A two-dimensional donor in a disc with a magnetic field and a flux line: Temple and Lehmann bounds

In effective atomic units, H = ½(−i∇ + A)² − 2/r acts in the 2D continuum region r < 1, with ψ = 0 at r = 1. The vector potential A_φ = r + (1/3)/r describes a uniform field B = 2 and a line of 1/3 flux quanta at the centre. States go as e^(imφ). The wave function is regular at r = 0. Enclose E, the lowest level with m = 0. Levels are counted within that sector.

Bounds, including intermediate ones, are rounded outwards (lower ones down, upper ones up). Gaps and percentages come from the printed numbers.

If E < ρ ≤ E₂, the second level, then (H − E)(H − ρ) ≥ 0. That gives Temple's E ≥ ⟨H⟩ − variance/(ρ − ⟨H⟩) whenever ⟨H⟩ < ρ. Here ½(m/r + A_φ)² = (1/18)/r² + 1/3 + ½r², so the kinetic energy has angular momentum 1/3. The terms 1/3 + ½r² are at least 1/3. Removing the wall at r = 1 lowers every level, to the Coulomb level n = 1/3 + 3/2 = 11/6, so E₂ ≥ −2²/(2·(11/6)²) + 1/3 ≥ −0.2618. A share 0.4 of the kinetic energy holds −2/r above its level n = 5/6, −2.88/0.4. The other 0.6 sees the empty cavity, whose second level exceeds 18.19, so E₂ ≥ 0.6·18.19 − 2.88/0.4 + 1/3 ≥ 4.047. The tangent 2/r ≤ (1/18)/r² + 18 turns the empty cavity's Bessel order 1/3 into 0. That function's second positive zero exceeds 5.52, so E₂ ≥ 5.52²/2 − 18 + 1/3 ≥ −2.432. Rounding down, take ρ = 4.

Put r = x and write the radial function as r^(1/3) f(x). On 0 < x < 1,
  Hf = [−3x f″ − 5f′ − (12 − 2x − 3x³)f]/(6x).
The measure is x^(5/3) dx, and f needs f(1) = 0. The first three basis functions are
  f₁ = 1 − x,  Hf₁ = −(7/6)/x + 7/3 − (1/3)x + ½x² − ½x³
  f₂ = x − x²,  Hf₂ = −(5/6)/x + 2/3 + (7/3)x − (1/3)x² + ½x³ − ½x⁴
  f₃ = x² − x³,  Hf₃ = −8/3 + (7/2)x + (7/3)x² − (1/3)x³ + ½x⁴ − ½x⁵
i, j | ⟨fᵢ, fⱼ⟩ | ⟨fᵢ, Hfⱼ⟩ | ⟨Hfᵢ, Hfⱼ⟩
1, 1 | 27/616 | −789/20944 | 67656707/93933840
1, 2 | 27/1309 | 19011/2408560 | 90447079/123821880
2, 2 | 27/2380 | 221703/6262256 | ≈0.924248189
1, 3 | 27/2380 | 6033/447304 | ≈0.493170076
2, 3 | 27/3910 | 7561293/227006780 | ≈0.838177861
3, 3 | 27/5980 | 11081631/330191680 | ≈1.03219554

Alone, f₁ has ⟨H⟩ = −263/306 ≈ −0.86 and variance 15.69. Subtracting 15.69/4.86 ≈ 3.23 gives E ≥ −4.09.
The 2×2 secular equation ε² − 11.1258ε − 19.4444 ≈ 0 has roots −1.5357 and 12.662 (rounded up), so E ≤ −1.5357. Lehmann's vector, which maximizes the Temple bound, is near
  f = 3f₁ − 2f₂ = 3 − 5x + 2x²,
  Hf = −(11/6)/x + 17/3 − (17/3)x + (13/6)x² − (5/2)x³ + x⁴,
with ⟨H⟩ ≈ −1.519 and variance 5.043. Subtracting 5.043/5.519 ≈ 0.914 gives E ≥ −2.433.
The 3×3 secular equation ε³ − 50.1019ε² + 395.393ε + 765.131 ≈ 0 has roots −1.6002, 12.062 and 39.641 (rounded up), so E ≤ −1.6002. Lehmann's vector is near
  f = 7f₁ − 9f₂ + 4f₃ = 7 − 16x + 13x² − 4x³,
  Hf = −(2/3)/x − 1/3 − (28/3)x + (95/6)x² − (28/3)x³ + (13/2)x⁴ − 2x⁵,
with ⟨H⟩ ≈ −1.5910 and variance 0.2747. Subtracting 0.2747/5.591 ≈ 0.0491 gives E ≥ −1.6401.

More polynomials close the gap, which is given relative to Δ = E₂ − E ≈ 13.3:
functions | Ritz upper | Temple with Ritz's vector | Lehmann lower | gap/Δ | seconds
1 | −0.8 | −4.1 | −4.1 | 0.25 | 0.002
2 | −1.53 | −2.47 | −2.44 | 0.068 | 0.002
3 | −1.600 | −1.663 | −1.640 | 0.0030 | 0.003
4 | −1.6020 | −1.6045 | −1.6033 | 9.8e-5 | 0.005
6 | −1.60204348 | −1.60204461 | −1.60204392 | 3.3e-8 | 0.007

The lower bound that each floor gives, with three functions (the last is min Hψ/ψ for a polynomial with one node):
floor | ρ | Lehmann
free atom | −0.2618 | −1.7887
shared kinetic energy | 4.047 | −1.6392
inverse-square tangent | −2.432 | no bound
local energy | 11.6 | −1.6028
At ρ = 4, raising the lower bound from −1.640 to −1.60204392 closes 95% of the 3-function gap.

The sector's lowest level of H + g/r is concave in g, with slope ⟨1/r⟩. Local-energy bounds put it above −1.2307 at g = 0.1, above −1.9813 at g = −0.1 and below −1.6020 at g = 0. The two chords give 3.713 ≤ ⟨1/r⟩ ≤ 3.793.